Anticommutators of three-fermion operators for the Hubbard model on a graph of nine sites and nine bonds

The number of electrons is free. H is the hopping below for each spin, plus U(n↑ − ½)(n↓ − ½) on each site. Enclose the lowest eigenvalue E₀ for
  (a) the hopping (−4c₁†c₂ − 3c₂†c₃ − 4c₂†c₄ − 2c₃†c₅ − 4c₄†c₅ − 4c₄†c₆ − 2c₆†c₇ − 4c₆†c₈ − 2c₈†c₉ + h.c.), with U = 16
  (b) the hopping (−c₁†c₂ − c₂†c₃ − 3c₂†c₄ − c₃†c₅ − 3c₄†c₅ − c₄†c₆ − c₆†c₇ − 3c₆†c₈ − c₈†c₉ + h.c.), with U = 24, 24, 32, 24, 24, 24, 24, 32, 24 site by site
  (c) the hopping (−4c₁†c₂ − 4c₂†c₃ − 2c₂†c₄ − c₃†c₅ − c₄†c₅ − 4c₄†c₆ − 2c₆†c₇ − 4c₆†c₈ − c₈†c₉ + h.c.), with U = 8

Bounds are rounded outwards (lower ones down, upper ones up). Percentages come from the rounded numbers as printed.

(a) For the annihilator χ of one site and spin, let ζ = 2n − 1 for the opposite spin there. Let η be (U/8)ζχ plus each neighbour's annihilator times a share of that bond's hopping. Then η†η + ηη† is the number r², the sum of the squared coefficients. With A = rχ + η and B = rχ − η, A†A + BB† = 2r(r + K), where K is the site's shares of the bonds plus half its interaction. So K ≥ −r. Take
  at c₁, η = 2ζc₁ − (3/2)c₂, r² = 4 + 9/4 = 25/4
  at c₂, η = 2ζc₂ − (5/2)c₁ − 2c₃ − 2c₄, r² = 4 + 25/4 + 4 + 4 = 73/4
  at c₃, η = 2ζc₃ − c₂ − c₅, r² = 4 + 1 + 1 = 6
  at c₄, η = 2ζc₄ − 2c₂ − (5/2)c₅ − 2c₆, r² = 4 + 4 + 25/4 + 4 = 73/4
  at c₅, η = 2ζc₅ − c₃ − (3/2)c₄, r² = 4 + 1 + 9/4 = 29/4
  at c₆, η = 2ζc₆ − 2c₄ − (3/2)c₇ − (5/2)c₈, r² = 4 + 4 + 9/4 + 25/4 = 33/2
  at c₇, η = 2ζc₇ − (1/2)c₆, r² = 4 + 1/4 = 17/4
  at c₈, η = 2ζc₈ − (3/2)c₆ − c₉, r² = 4 + 9/4 + 1 = 29/4
  at c₉, η = 2ζc₉ − c₈, r² = 4 + 1 = 5
Each bond's two shares add up to its hopping, so H is the sum of the K over sites and spins, and E₀ ≥ −2(5/2 + √73/2 + √6 + √73/2 + √29/2 + √66/2 + √17/2 + √29/2 + √5) ≥ −54.4766.

For an upper bound, use a product of dimers, between which hopping has mean 0. A dimer with hopping t and repulsions U and U′ has the ground-state energy −√(4t² + (U + U′)²/16), and a lone electron has −U/4. Take the dimers 1–2, 4–5 and 6–8, and one electron on each remaining site. Then E₀ ≤ −√(64 + 64) − √(64 + 64) − √(64 + 64) − 4 − 4 − 4 = −12 − 24√2 ≤ −45.9411.

Hence −54.4766 ≤ E₀ ≤ −45.9411, a gap of 86% of the trial energy's depth below the level of separate atoms (at −36).

(b) Take
  at c₁, η = 3ζc₁ − (1/2)c₂, r² = 9 + 1/4 = 37/4
  at c₂, η = 3ζc₂ − (1/2)c₁ − (1/2)c₃ − (3/2)c₄, r² = 9 + 1/4 + 1/4 + 9/4 = 47/4
  at c₃, η = 4ζc₃ − (1/2)c₂ − (1/2)c₅, r² = 16 + 1/4 + 1/4 = 33/2
  at c₄, η = 3ζc₄ − (3/2)c₂ − (3/2)c₅ − (1/2)c₆, r² = 9 + 9/4 + 9/4 + 1/4 = 55/4
  at c₅, η = 3ζc₅ − (1/2)c₃ − (3/2)c₄, r² = 9 + 1/4 + 9/4 = 23/2
  at c₆, η = 3ζc₆ − (1/2)c₄ − (1/2)c₇ − (3/2)c₈, r² = 9 + 1/4 + 1/4 + 9/4 = 47/4
  at c₇, η = 3ζc₇ − (1/2)c₆, r² = 9 + 1/4 = 37/4
  at c₈, η = 4ζc₈ − (3/2)c₆ − (1/2)c₉, r² = 16 + 9/4 + 1/4 = 37/2
  at c₉, η = 3ζc₉ − (1/2)c₈, r² = 9 + 1/4 = 37/4
So E₀ ≥ −2(√37/2 + √47/2 + √66/2 + √55/2 + √46/2 + √47/2 + √37/2 + √74/2 + √37/2) = −3√37 − √46 − 2√47 − √55 − √66 − √74 ≥ −62.8845.

Take the dimers 1–2, 4–5 and 6–8, and one electron on each remaining site. Then E₀ ≤ −√(4 + 144) − √(36 + 144) − √(36 + 196) − 8 − 6 − 6 = −20 − 6√5 − 2√37 − 2√58 ≤ −60.8134.

Hence −62.8845 ≤ E₀ ≤ −60.8134, a gap of 74% of the trial energy's depth below the level of separate atoms (at −58).

(c) Take
  at c₁, η = ζc₁ − c₂, r² = 1 + 1 = 2
  at c₂, η = ζc₂ − 3c₁ − 3c₃ − (3/2)c₄, r² = 1 + 9 + 9 + 9/4 = 85/4
  at c₃, η = ζc₃ − c₂ − (1/2)c₅, r² = 1 + 1 + 1/4 = 9/4
  at c₄, η = ζc₄ − (1/2)c₂ − (1/2)c₅ − c₆, r² = 1 + 1/4 + 1/4 + 1 = 5/2
  at c₅, η = ζc₅ − (1/2)c₃ − (1/2)c₄, r² = 1 + 1/4 + 1/4 = 3/2
  at c₆, η = ζc₆ − 3c₄ − (3/2)c₇ − 3c₈, r² = 1 + 9 + 9/4 + 9 = 85/4
  at c₇, η = ζc₇ − (1/2)c₆, r² = 1 + 1/4 = 5/4
  at c₈, η = ζc₈ − c₆ − (1/2)c₉, r² = 1 + 1 + 1/4 = 9/4
  at c₉, η = ζc₉ − (1/2)c₈, r² = 1 + 1/4 = 5/4
So E₀ ≥ −2(√2 + √85/2 + 3/2 + √10/2 + √6/2 + √85/2 + √5/2 + 3/2 + √5/2) = −6 − 2√2 − 2√5 − √6 − √10 − 2√85 ≥ −37.3515.

Take the dimers 1–2, 3–5, 4–6 and 8–9, and one electron on each remaining site. Then E₀ ≤ −√(64 + 16) − √(4 + 16) − √(64 + 16) − √(4 + 16) − 2 = −2 − 12√5 ≤ −28.8328.

Hence −37.3515 ≤ E₀ ≤ −28.8328, a gap of 79% of the trial energy's depth below the level of separate atoms (at −18).